A particle in a convex hexagon

The vertices are A(0, 0), B(8, 3), C(8, 6), D(4, 6), E(2, 4) and F(0, 1). Bound the lowest eigenvalue λ of the continuum −∇² with hard walls.

Bounds are rounded outwards (lower ones down, upper ones up), and mean energies are rounded up. Gaps and errors come from the printed bounds.

Each side has a linear function d that vanishes on it, and a point's distance from it is d/|∇d|.

side | function | length | value at (5, 4) | length/distance
AB | d₁ = 8y − 3x | √73 | 17 | 73/17
BC | d₂ = 8 − x | 3 | 3 | 1
CD | d₃ = 6 − y | 4 | 2 | 2
DE | d₄ = x + 2 − y | 2√2 | 3 | 4/3
EF | d₅ = 3x + 2 − 2y | √13 | 9 | 13/9
FA | d₆ = x | 1 | 5 | 1/5

The area is S = 27, the perimeter P = 22.978, and the last column adds up to Q = 10.272. As d₁ + 5d₃ + 3d₄ = 36, the inradius is R ≤ 36/(√73 + 5 + 3√2) ≤ 2.024. With j = 2.4048255… the first zero of J₀, the classical inequalities for convex regions give:

name | inequality | bound
Hersch | λ ≥ (π/2R)² | 0.6023
Makai | λ ≥ (πP/4S)² | 0.4467
Faber–Krahn | λ ≥ πj²/S | 0.6729
Pólya–Szegő | λ ≤ j²Q/2S | 1.101
Pólya | λ ≤ (πP/2S)² | 1.788

Next, |∇ψ|² = (∂yψ)² + (∂xψ)². The longest chords in these directions are (9/2)×(0, 1) (between D and (4, 3/2)) and (20/3)×(1, 0) (between B and (4/3, 3)). On a chord t×v, the squared derivative along v costs at least π²/t², so λ ≥ π²(4/81 + 9/400) ≥ 0.7094.

Barta's bound is the infimum of −∇²φ/φ for a positive φ. With φ = d₁^0.8 d₂^0.6 d₃^0.5 d₄^0.6 d₅^0.2 d₆^0.4 that ratio is

11.68/d₁² + 0.24/d₂² + 0.25/d₃² + 0.48/d₄² + 2.08/d₅² + 0.24/d₆² − 2.88/(d₁d₂) + 6.4/(d₁d₃) + 10.56/(d₁d₄) + 8/(d₁d₅) + 1.92/(d₁d₆) + 0.72/(d₂d₄) + 0.72/(d₂d₅) + 0.48/(d₂d₆) − 0.6/(d₃d₄) − 0.4/(d₃d₅) − 1.2/(d₄d₅) − 0.48/(d₄d₆) − 0.48/(d₅d₆).

Exact Bernstein coefficients on 14 triangles show it to be at least 0.547. At (4.6, 4.2), where d = (19.8, 3.4, 1.8, 2.4, 7.4, 4.6), it is 0.5485. This bound is below Faber–Krahn's.

Crouzeix–Raviart elements prove λ₂ ≥ 1.61, so Temple's bound is mean − variance/(1.61 − mean). The trial states are d₁d₂d₃d₄d₅d₆ times a polynomial. The mean energy and variance below belong to the polynomial that is best for Temple, and Rayleigh's upper bound has its own.

degree | terms | mean | variance | Temple | Rayleigh | gap/Rayleigh | time
0 | 1 | 1.343 | 1.81 | no bound | 1.343 | – | 7 ms
1 | 3 | 1.095 | 0.353 | 0.409 | 1.056 | 61% | 8 ms
2 | 6 | 1.0494 | 0.3006 | 0.5131 | 0.9852 | 48% | 10 ms
4 | 15 | 1.0978 | 0.20569 | 0.6962 | 0.9434 | 26% | 20 ms
6 | 28 | 1.0994 | 0.1734 | 0.7597 | 0.9328 | 19% | 20 ms
8 | 45 | 1.0895 | 0.14734 | 0.8064 | 0.9296 | 13% | 40 ms

Lehmann–Goerisch with 736 quintic finite-element functions gives 0.9271155 ≤ λ ≤ 0.9271182. Measured from the latter, Temple's error at degree 8 is about 49 times Rayleigh's. At E, with 168.7°, ψ grows as r^1.07, but these polynomials as r².